The lowest energy per electron in the attractive Hubbard model on the square tube

Spin-½ electrons move on an infinite one-dimensional lattice with sites A, B, C and D in each cell. Each cell's bonds, with the far end's cell offset in brackets, are of two types:
  α (legs): A–A(1), B–B(1), C–C(1), D–D(1), with t = 1
  β (rungs): A–B, A–D, B–C, C–D, with t = 2
Each site has four bonds.

  H = −Σ_bonds t T_ij + Σ_sites U d_i,

with T_ij = Σ_σ (c†_iσ c_jσ + h.c.), n_i = n_i↑ + n_i↓ and d_i = n_i↑ n_i↓. Here U = −4. What is the least x = x_c for which H + xN ≥ 0 at every electron number N? Then −x_c is the infimum of the energy per electron.

Bounds are rounded outwards (lower ones down, upper ones up), and Lanczos's values of Δ up. Percentages come from the printed bounds.

A lower bound on x_c. A pair of energy Δ shows that x_c ≥ −Δ/2. At wave number k the one-electron levels solve ε⁴ + (8 cos k)ε³ − (4 − 12 cos 2k)ε² − (40 cos k − 8 cos 3k)ε − 26 − 24 cos 2k + 2 cos 4k = 0. Apply c†_A↑ c†_A↓ + c†_B↑ c†_B↓ + c†_C↑ c†_C↓ + c†_D↑ c†_D↓, summed over the cells R with phase exp(ikR) at k = 0, to the empty lattice. Lanczos's recursion from this state has the diagonal elements −4, 0, 0, 0, 0 and squared couplings 40, 52, 2676/65, ≈26.239. Numbers marked ≈ are rounded from exact fractions, which the later steps use. Two vectors give Δ = −2 − √(4 + 40) ≤ −8.6332, and further ones −10.7556, −11.6447 and −11.8858.
A larger basis has every configuration, up to translation, that H reaches in a few steps from a pair within one site. With 144 of them, the lowest Δ is about −12.132 at k = 0, −12.009 at π/6, −11.651 at π/3, −11.091 at π/2, −10.396 at 2π/3, −9.708 at 5π/6 and −9.372 at π. At k = 0 the proved bounds are:
steps | configurations | x_c is at least
1 | 20 | 4.3166
2 | 48 | 5.3916
3 | 80 | 5.8842
4 | 112 | 6.0196
6 | 176 | 6.0847
9 | 272 | 6.0991
12 | 368 | 6.1009
One electron at k = 0 has energy at most −6.0000, so x_c ≥ 6, which is no better.

An upper bound. Spread the terms of one cell of H + xN over equivalent places in a cluster operator h, or in several (I, II, …). The whole is then a positive sum of symmetric copies of these, so if the empty state is lowest in each, it is an exact ground state. The table has the least x for which this was proved, with each type of term's total shared equally and with the shares optimized. In equal sharing, each of several clusters counts once for every symmetric copy that it has per cell. All sites are equivalent. Sites are named by position, so B1 is site B of cell 1.
row | sites | bonds | equal weights | optimized | excess over 6.1009 | seconds
(a) | A0 B0; A0 A1 | 1β; 1α | 9.063 | 7.083 | 16% | <0.1
(b) | A0 B0 A1 | 1α 1β | 7.647 | 6.773 | 11% | <0.1
(c) | A0 B0 A1 B1 | 2α 2β | 6.630 | 6.630 | 8.7% | <0.1
(d) | A0 B0 C0 B1 | 1α 2β | 7.697 | 6.606 | 8.3% | <0.1
(e) | A0 B0 C0 D0 A1 | 1α 4β | 7.233 | 6.510 | 6.7% | 0.1
(f) | A0 A1 B1 D1 A2 | 2α 2β | 8.666 | 6.504 | 6.6% | 0.1
(g) | A0 B0 C0 D0 A1 B1 | 2α 5β | 6.737 | 6.440 | 5.6% | 0.3
(h) | A0 A1 B1 C1 D1 A2 | 2α 4β | 7.422 | 6.435 | 5.5% | 0.2
(i) | A0 B0 C0 D0 A1 B1 C1 | 3α 6β | 6.594 | 6.388 | 4.7% | 0.7
(j) | A0 B0 A1 B1 C1 D1 A2 | 3α 5β | 7.145 | 6.384 | 4.6% | 1
(k) | A0 B0 C0 D0 A1 B1 C1 D1 | 4α 8β | 6.349 | 6.349 | 4.1% | 2
(l) | A0 B0 A1 B1 C1 D1 A2 B2 | 4α 6β | 6.998 | 6.344 | 4.0% | 3

Row (a), with sites numbered from 1 as listed, has bonds β 12 in I and α 12 in II. At x = 7.09, take
  h on I = −8 T_12 − 10.665(d_1 + d_2)/2 + 18.901(n_1 + n_2)/2.
  h on II = −4 T_12 − 5.335(d_1 + d_2)/2 + 9.459(n_1 + n_2)/2.
With 1, 2, … electrons the lowest levels are all positive: about 1.45, 0.01, 15.02, 27.14 on I; 0.73, 0.01, 7.52, 13.58 on II. So x_c ≤ 7.09. The table's 7.083 has a separate certificate, not shown, with less rounded coefficients.

Row (b) has bonds α 13, β 12. At x = 6.78, take
  h = −4 T_13 − 8 T_12 − 11.088 d_1 − 5.332 d_2 + 0.42 d_3 + 15.099 n_1 + 9.039 n_2 + 2.982 n_3.
The levels are all positive: about 0.64, 0.02, 4.12, 7.94, 25.46, 38.24. So x_c ≤ 6.78. The table's 6.773 has a separate certificate.

Row (e) has bonds α 15, β 12 14 23 34. At x = 6.52, take
  h = −4 T_15 − 7.364(T_12 + T_14)/2 − 0.636(T_23 + T_34)/2 − 9.439 d_1 − 5.016(d_2 + d_4)/2 + 0.664 d_3 − 2.209 d_5 + 13.266 n_1 + 8.493(n_2 + n_4)/2 + 0.157 n_3 + 4.164 n_5.
The levels are all positive: about 0.008, 0.02, 0.35, 1.21, 4.76, 6.88, 10.47, 12.61, 26.69, 36.16. So x_c ≤ 6.52. The table's 6.510 has a separate certificate.

Row (g) has bonds α 15 26, β 12 14 23 34 56. At x = 6.44, take
  h = −4(T_15 + T_26)/2 − 3.712 T_12 − 3.33(T_14 + T_23)/2 − 0.2 T_34 − 0.758 T_56 − 11.221(d_1 + d_2)/2 − 1.611(d_3 + d_4)/2 − 3.168(d_5 + d_6)/2 + 16.546(n_1 + n_2)/2 + 3.555(n_3 + n_4)/2 + 5.659(n_5 + n_6)/2.
The levels are all positive: about 0.26, 0.001, 1.45, 2.44, 3.95, 5.00, 7.59, 9.47, 14.39, 17.90, 27.99, 35.52. So x_c ≤ 6.44.

Result: 6.1009 ≤ x_c ≤ 6.344. So no larger complex can lie more than 0.2431 per electron below the best of the trial states. The upper bound comes from row (l), by a separate certificate that is not shown.